Density-matrix bounds for HBSH⁻ as the orbital space grows

The model geometry is planar Cs, with these bond lengths in Å: B–S 1.86; B–H1 1.26; S–H2 1.37. Angles: H1–B–S 94°, H2–S–B 104°. Dihedral: H1–B–S–H2 180°. H(M) is the Coulomb Hamiltonian of 10 electrons in the 5 highest filled orbitals of restricted Hartree–Fock/cc-pVDZ and the first M − 5 of their MP2 natural virtual orbitals, with 7 inner orbitals (6 a′, 1 a″) kept full. This finite model is defined by its integrals in double precision, and its lower bounds say nothing about the continuum.

Orbitals (Cs labels; main atomic weights; outer means beyond the valence shells):
1 (a′): σ(B–S, B–H, S–H); S 3p 34%, B 2s 24%, H1 1s 19%
2 (a′): mixed; S 3p 55%, H2 1s 16%
3 (a′): σ(B–S, B–H1); S 3p 36%, B 2p 32%, H1 1s 27%
4 (a″): S 3pπ
5 (a′): on B; B 2p 54%, B 2s 31%
6 (a′): σ*(B–S, S–H2); S 3p 35%, B 2p 31%, non-valence 13%
7 (a″): B 2pπ
8 (a′): σ*(B–S, S–H2); S 3p 20%, B 2p 17%, H2 1s 17%, non-valence 33%
9 (a′): partly outer
10 (a′): outer
11 (a″): outer S d

E(M) is its lowest singlet eigenvalue, in millihartree (mEh) from the Hartree–Fock determinant Φ, at −423.3026 hartree. How tight are the lower bounds at M = 6, 7, 8, 9, 10 and 11, and does a bound for one space hold in the next?

Energy bounds are rounded outwards (lower ones down, upper ones up), and the tabulated MP2, CCSD and CCSD(T) energies towards E. The gaps and percentages that follow come from the printed numbers, and are rounded up where marked ≤.

⟨H⟩ is linear in the one- and two-electron density matrices (the moments), so its minimum under conditions that every state obeys is a lower bound, here certified in interval arithmetic. The minimizing moments are called the optimum. With annihilators a, occupations n = a†a and their total N, ⟨B†B⟩ ≥ 0 for any linear combination B of monomials aa (D), a†a† (Q) or a†a (G). For aaa (T1) or a†aa (T2), the three-electron terms cancel in ⟨B†B + BB†⟩ ≥ 0. The moments are spin-invariant, and obey the sum rules ⟨X(N − 10)⟩ = ⟨XS_z⟩ = 0 for X = 1 or a†a.

The MP2 occupations of orbitals 6 to 11 are 0.026, 0.024, 0.019, 0.016, 0.012, 0.012. Full CI gives the trial states Ψ, which are numerically exact.
M | determinants | totally symmetric singlet functions | distinct moments | E ≤
6 | C(6,5)² = 36 | 16 | 237 | −9.0613
7 | C(7,5)² = 441 | 106 | 365 | −23.8244
8 | C(8,5)² = 3,136 | 616 | 616 | −40.1481
9 | C(9,5)² = 15,876 | 2,744 | 990 | −55.39
10 | C(10,5)² = 63,504 | 9,996 | 1,526 | −70.42
11 | C(11,5)² = 213,444 | 30,744 | 2,041 | −87.16

Lower bounds, each with its gap over the correlation energy −E(M) and its seconds (– was not run):
M | DQ | DQG | DQG+T1 | DQG+T1+T2
6 | −9.0614 (≤ 0.0012%, 0.04) | −9.0614 (≤ 0.0012%, 0.07) | −9.0614 (≤ 0.0012%, 0.1) | −9.0614 (≤ 0.0012%, 0.7)
7 | −63.1 (165%, 0.08) | −25.342 (6.4%, 0.2) | −24.806 (4.1%, 0.3) | −23.8504 (0.11%, 2.0)
8 | −209.1 (421%, 0.2) | −48.22 (20%, 0.3) | −43.98 (9.5%, 0.6) | −40.3325 (0.46%, 8.0)
9 | −360 (550%, 0.5) | −74.40 (34%, 1) | −63.25 (14%, 1.8) | –
10 | −749 (964%, 1.9) | −95.7 (36%, 2.3) | −80.30 (14%, 4.7) | –
11 | −989 (1035%, 3.8) | −119.2 (37%, 4.9) | −101.04 (16%, 11) | –
At M = 6 there are only two holes, for which Q is exact.

At M = 7 (moments are uncertified), the DQG optimum violates T2, for example on orbitals 1 [σ(B–S, B–H, S–H)], 3 [σ(B–S, B–H1)], 5 [on B] and 6 [σ*(B–S, S–H2)]. Take B₁ = a†₅↓a₆↑a₁↑, B₂ = a†₅↓a₆↑a₃↑ and B₃ = a†₅↓a₆↑a₅↑ (braces are anticommutators).
rounded mean of | Ψ | DQG
{B₁†, B₁} = n₁↑(1−n₅↓)n₆↑ + (1−n₁↑)n₅↓(1−n₆↑) = n₅↓ − n₁↑n₅↓ + n₁↑n₆↑ − n₅↓n₆↑ | 0.00307 | 0.00390
{B₂†, B₂} = n₃↑(1−n₅↓)n₆↑ + (1−n₃↑)n₅↓(1−n₆↑) | 0.00241 | 0.00315
{B₃†, B₃} = n₅↑(1−n₅↓)n₆↑ + (1−n₅↑)n₅↓(1−n₆↑) | 0.00100 | 0.00082
{B₁†, B₂} = [(1−n₅↓)n₆↑ − n₅↓(1−n₆↑)]a†₁↑a₃↑ = −(n₅↓ − n₆↑)a†₁↑a₃↑ | 0.00026 | −0.00022
{B₁†, B₃} = [(1−n₅↓)n₆↑ − n₅↓(1−n₆↑)]a†₁↑a₅↑ = −(n₅↓ − n₆↑)a†₁↑a₅↑ | −0.00090 | −0.00098
{B₂†, B₃} = [(1−n₅↓)n₆↑ − n₅↓(1−n₆↑)]a†₃↑a₅↑ = −(n₅↓ − n₆↑)a†₃↑a₅↑ | −0.00105 | −0.00171
For B = B₁ + 2B₂ + 3B₃, the last column gives ⟨B†B + BB†⟩ = 0.00390 + 4×0.00315 + 9×0.00082 − 4×0.00022 − 6×0.00098 − 12×0.00171 = −0.00340, against 0.00475 in Ψ. Alone, this 3×3 block gives E ≥ −25.334, closing 0.5% of the gap.

At M = 8, the DQG optimum violates T1, for example on orbitals 4 [S 3pπ], 7 [B 2pπ] and 8 [σ*(B–S, S–H2)]. For B = a₈↑a₇↑a₄↑, {B†, B} = n₄↑n₇↑n₈↑ + (1−n₄↑)(1−n₇↑)(1−n₈↑) = 1 − n₄↑ − n₇↑ − n₈↑ + n₄↑n₇↑ + n₄↑n₈↑ + n₇↑n₈↑ has the mean 0.0002 in Ψ, but −0.0009 in that optimum. Alone, this inequality gives E ≥ −48.20, closing 0.2% of the gap.

At M = 8, the DQG optimum violates T2, for example on orbitals 4 [S 3pπ] and 6, 8 [σ*(B–S, S–H2)]. Take B₁ = a†₆↓a₈↑a₄↓ and B₂ = a†₆↑a₈↑a₄↑.
rounded mean of | Ψ | DQG
{B₁†, B₁} = n₄↓(1−n₆↓)n₈↑ + (1−n₄↓)n₆↓(1−n₈↑) = n₆↓ − n₄↓n₆↓ + n₄↓n₈↑ − n₆↓n₈↑ | 0.0060 | 0.0022
{B₂†, B₂} = n₄↑(1−n₆↑)n₈↑ + (1−n₄↑)n₆↑(1−n₈↑) | 0.0067 | −0.0001
{B₁†, B₂} = −[n₈↑ + (1−n₈↑)]a†₄↓a†₆↑a₆↓a₄↑ = −a†₄↓a†₆↑a₆↓a₄↑ | −0.0004 | −0.0022
The last column's −0.0001 for B₂ is already impossible, and the cross term makes it worse. For B = B₁ + B₂, ⟨B†B + BB†⟩ = 0.0022 − 0.0001 − 2×0.0022 = −0.0023, against 0.0119 in Ψ. Alone, this 2×2 block gives E ≥ −48.18, closing 0.5% of the gap.

At M = 9, the DQG optimum violates T2, for example on orbitals 4 [S 3pπ], 6 [σ*(B–S, S–H2)] and 7 [B 2pπ]. Take B₁ = a†₆↓a₇↑a₆↑ and B₂ = a†₄↓a₇↑a₄↑.
rounded mean of | Ψ | DQG
{B₁†, B₁} = n₆↑(1−n₆↓)n₇↑ + (1−n₆↑)n₆↓(1−n₇↑) = n₆↓ − n₆↑n₆↓ + n₆↑n₇↑ − n₆↓n₇↑ | 0.0075 | 0.0040
{B₂†, B₂} = n₄↑(1−n₄↓)n₇↑ + (1−n₄↑)n₄↓(1−n₇↑) | 0.0009 | −0.0002
{B₁†, B₂} = [n₇↑ + (1−n₇↑)]a†₄↓a†₆↑a₆↓a₄↑ = a†₄↓a†₆↑a₆↓a₄↑ | 0.0004 | 0.0027
The last column's −0.0002 for B₂ is already impossible, and the cross term makes it worse. For B = B₁ − 2B₂, ⟨B†B + BB†⟩ = 0.0040 − 4×0.0002 − 4×0.0027 = −0.0076, against 0.0095 in Ψ. Alone, this 2×2 block gives E ≥ −74.34, closing 0.3% of the gap.

The best bounds enclose the fall in E at each step. The last two columns name the first trial state that lies below the smaller space's lower bound.
step | at least | at most | undercuts DQG | undercuts DQ
6 → 7 | −9.0614 − (−23.8244) = 14.763 | −9.0613 − (−23.8504) = 14.7891 | M = 7 | M = 7
7 → 8 | −23.8504 − (−40.1481) = 16.2977 | −23.8244 − (−40.3325) = 16.5081 | M = 8 | M = 10
8 → 9 | −40.3325 − (−55.39) = 15.0575 | −40.1481 − (−63.25) = 23.1019 | M = 9 | none here
9 → 10 | −63.25 − (−70.42) = 7.17 | −55.39 − (−80.30) = 24.91 | M = 11 | none here
10 → 11 | −80.30 − (−87.16) = 6.86 | −70.42 − (−101.04) = 30.62 | none here | none here
So a bound does not carry over: the best one for M = 6, 7, 8, 9 or 10 is provably false in the next space.

Floating-point approximations, and the side of E(M) on which the bounds put them:
M | MP2 | CCSD | CCSD(T)
6 | −6.5 above | −9.0613 undecided | −9.0613 undecided
7 | −17.1 above | −23.47 above | −23.716 above
8 | −29.7 above | −39.51 above | −39.995 above
9 | −41.7 above | −54.64 above | −55.21 above
10 | −54.7 above | −69.47 above | −70.21 above
11 | −69.6 above | −86.06 above | −86.87 above
With all 30 virtual orbitals, MP2 gives −183.8.